Weighted clusters for the transverse-field Ising antiferromagnet on a six-coordinated hexagonal net, J = (1, 0.5, 0.5), h = 1

Spins 1/2 with Pauli matrices X, Y, Z sit on an infinite six-coordinated hexagonal net. Its 3D cell has six sites (A1 to A6), and A3(0,−1,−1) is A3 shifted by (0,−1,−1) cells. Each cell's 18 bonds form three symmetry classes:
class 1, J₁ = 1: A1–A3(0,−1,−1), A1–A4, A2–A3, A2–A6, A4–A5, A5–A6(0,−1,0) (making chains)
class 2, J₂ = 0.5: A1–A1(0,0,1), A2–A2(0,0,1), A3–A3(0,0,1), A4–A4(0,0,1), A5–A5(0,0,1), A6–A6(0,0,1) (making chains)
class 3, J₃ = 0.5: A1–A2, A1–A5(−1,0,−1), A2–A5(−1,0,1), A3–A4(−1,0,0), A3–A6(−1,0,1), A4–A6(0,0,−1) (making chains)
H = Σ J ZᵢZⱼ − h Σ Xᵢ counts each bond once, with h = 1. Bound the ground-state energy per site, e.

Bounds are rounded outwards (lower ones down, upper ones up), and a tiny safety margin can shift even round values. Unless stated otherwise, gaps and percentages come from the printed numbers.

Let z₁, z₂, z₃ be the means of ⟨ZZ⟩ over each class and x that of ⟨X⟩ over the sites. Then e = z₁ + 0.5 z₂ + 0.5 z₃ − x. A site's X term anticommutes with its half of its bonds, of norm 2. Their squares add, so e ≥ −√(1² + 2²) ≥ −2.2361.

Any state bounds e from above. These repeat a unit along the given cell vectors, perhaps with commuting or disjoint gates on top, so that interval arithmetic can evaluate them on the infinite lattice.
optimized unit | repeated by | e ≤
twelve unentangled spins | (1,0,0) (0,1,0) (0,0,2) | −1.5727
twelve spins with 36 commuting gates exp(−iθSᶻSᶻ), one a bond, in local axes | (1,0,0) (0,1,0) (0,0,2) | −1.5923
one 16-site and one 8-site cluster | (1,0,0) (0,1,0) (0,0,4) | −1.5899
one 12-site cluster joined by three 4-site gates | (1,0,0) (0,1,0) (0,0,2) | −1.5951

For Anderson's cluster bound, spread one cell's total couplings, 6 for z₁, 3 for z₂, 3 for z₃ and −6 for x, over the matching terms in a cluster, to make an operator W. Averaged over its symmetry copies, ⟨W⟩ = 6e in the ground state, so e ≥ λ/6 for its lowest eigenvalue λ. The weights can be tuned, and other terms added with weights that cancel over equivalent places, since neither changes that average. These are five of 38 clusters tried with tuned weights, each the best trade-off of bound and simplicity in its size range, except IV, picked as a weaker contrast:
I, a pentagon with two of its 18 neighbours: A1, A2, A6, A4(0,0,1), A4, A1(0,0,1), A6(0,0,−1)
II, a square with four of its 16 neighbours: A1, A4, A4(0,0,1), A1(0,0,1), A2, A6, A2(0,0,1), A6(0,0,−1)
III, a pentagon with six of its 16 neighbours: A1, A2, A2(0,0,−1), A5(−1,0,0), A1(0,0,1), A4, A6, A4(0,0,1), A6(0,0,−1), A1(0,0,−1), A2(0,0,1)
IV, a class-3 bond with eight of its ten neighbours and one further site: A1, A2, A1(0,0,1), A2(0,0,−1), A5(−1,0,0), A5(−1,0,1), A5(−1,0,−1), A4, A6, A3, A3(0,−1,−1)
V, a square with six of its 16 neighbours and two further sites: A1, A4, A4(0,0,1), A1(0,0,1), A2, A6, A2(0,0,1), A6(0,0,−1), A1(0,0,−1), A4(0,0,2), A2(0,0,−1), A6(0,0,1)

The table has certified lower bounds on e, with the number of free weights in brackets. The gap is from a row's best bound to the best trial state's energy, relative to that energy's magnitude, 1.5951.
cluster | sites | bonds by class | equal weights | tuned weights | added pair terms | added three-site terms | gap | seconds
I | 7 | 3+3+3 | −1.8596 | −1.7454 (12) | −1.7343 (42) | −1.7288 (182) | 8.4% | 2
II | 8 | 3+4+4 | −1.8217 | −1.7317 (6) | −1.7281 (21) | −1.7214 (91) | 7.9% | 1
III | 11 | 4+6+7 | −1.8584 | −1.7185 (11) | −1.7110 (50) | not run | 7.3% | 4
IV | 11 | 4+4+5 | −1.9617 | −1.8538 (9) | −1.7151 (44) | not run | 7.5% | 4
V | 12 | 5+8+6 | −1.7839 | −1.7107 (12) | −1.7062 (65) | not run | 7.0% | 11
On V, tuned weights close 39% of the gap from −1.7839 and added pair terms 2.4%.

Number the sites of V from 1 to 12. Each row's terms share its weight evenly.
for | terms | equal weight | mean in a ground state of that W | tuned weight
z₁ | 1–2, 3–4 | 2.4 | −0.784 | 2.97
z₁ | 5–6 | 1.2 | −0.911 | 1.99
z₁ | 7–12, 8–11 | 2.4 | −0.881 | 1.04
z₂ | 1–4, 2–3 | 0.75 | −0.711 | 1
z₂ | 1–9, 3–10 | 0.75 | −0.338 | 0.51
z₂ | 5–7, 6–8 | 0.75 | −0.858 | 0.95
z₂ | 5–11, 6–12 | 0.75 | −0.877 | 0.54
z₃ | 1–5, 3–6 | 1 | −0.154 | 1.72
z₃ | 2–8, 4–7 | 1 | −0.073 | 1
z₃ | 9–11, 10–12 | 1 | −0.572 | 0.28
x | 1, 3 | −1 | 0.483 | −1.56
x | 2, 4 | −1 | 0.494 | −1.4
x | 5, 6 | −1 | 0.300 | −1.96
x | 7, 8 | −1 | 0.384 | −0.57
x | 9, 10 | −1 | 0.732 | 0
x | 11, 12 | −1 | 0.332 | −0.51
Equal weights let x be 0.300 on site 5 but 0.732 on the equivalent site 9. Tuning gives these two terms the weights −0.98 and 0, and both means become 0.466 in a mixture of the tuned W's lowest states. With these rounded weights, interval Cholesky factorization proves W ≥ −10.2644, so e ≥ −1.7108. The table's −1.7107 comes from a separate certificate, with the weights tuned to seven decimals.

That optimum still tells apart operators that the lattice makes equivalent. Added terms equalize the sets (a), (b) and (c) in turn, each the best of up to four tried, using seven of the 53 further free weights.
set | added terms | mean just before its turn | weight
(a) | X₁X₄, X₂X₃ | 0.274 | −0.133
(a) | X₃X₁₀, X₁X₉ | 0.334 | 0.294
(a) | X₅X₇, X₆X₈ | 0.291 | 0.07
(a) | X₆X₁₂, X₅X₁₁ | 0.262 | −0.231
(b) | Y₁Y₂, Y₃Y₄ | 0.239 | −0.124
(b) | Y₅Y₆ | 0.243 | 0.009
(b) | Y₇Y₁₂, Y₈Y₁₁ | 0.277 | 0.115
(c) | Y₁Y₃ | −0.018 | 0.087
(c) | Y₄Y₁₀, Y₂Y₉ | −0.060 | −0.106
(c) | Y₅Y₈, Y₆Y₇ | −0.031 | 0.019
The 16 earlier weights are now 2.874, 1.832, 1.294, 1.002, 0.904, 0.806, 0.288, 1.626, 0.966, 0.408, −1.783, −1.277, −1.601, −0.664, −0.263, −0.412. With this rounding, W ≥ −10.2501, so e ≥ −1.7084, a gain of 0.0024. With unrounded weights, the three steps bring 70%, 15% and 15% of the gain. The table's −1.7062 comes from a separate certificate, with all 65 free weights tuned to seven decimals.

The best lower bound is the table's entry for V with added pair terms, whose certificate isn't printed. So −1.7062 ≤ e ≤ −1.5951, which is 0.0224 to 0.1335 below the unentangled state's −1.5727.
uncertified mean | optimum of cluster V | best trial state | difference × coefficient in e
z₁ | −0.7889 | −0.6027 | 0.1862
z₂ | −0.6978 | −0.7255 | −0.0139
z₃ | −0.1892 | −0.3006 | −0.0557
x | 0.4737 | 0.4794 | −0.0057
The last column adds up to 0.1109, which differs from cluster V's gap of 0.1111 owing to rounding.

Retuning cluster III, without added terms, at other values of h gives these bounds, beside its uncertified means:
h | e ≥ | z₁ | z₂ | z₃ | x
0.25 | −1.5119 | −0.99 | −0.99 | −0.01 | 0.10
0.5 | −1.5490 | −0.96 | −0.95 | −0.03 | 0.20
0.75 | −1.6160 | −0.89 | −0.86 | −0.09 | 0.34
1.25 | −1.8527 | −0.70 | −0.59 | −0.25 | 0.59
1.5 | −2.0103 | −0.63 | −0.49 | −0.26 | 0.67
2 | −2.3791 | −0.50 | −0.34 | −0.23 | 0.79
Used as a trial state at another h, the original ground state has energy e + (−x)(h − 1), which can't be below that row's bound. Since e ≤ −1.5951, h = 2 gives x ≤ (−2.3791 + 1.5951)/(−1) ≤ 0.784 and h = 0.25 gives x ≥ (−1.5119 + 1.5951)/0.75 ≥ 0.110.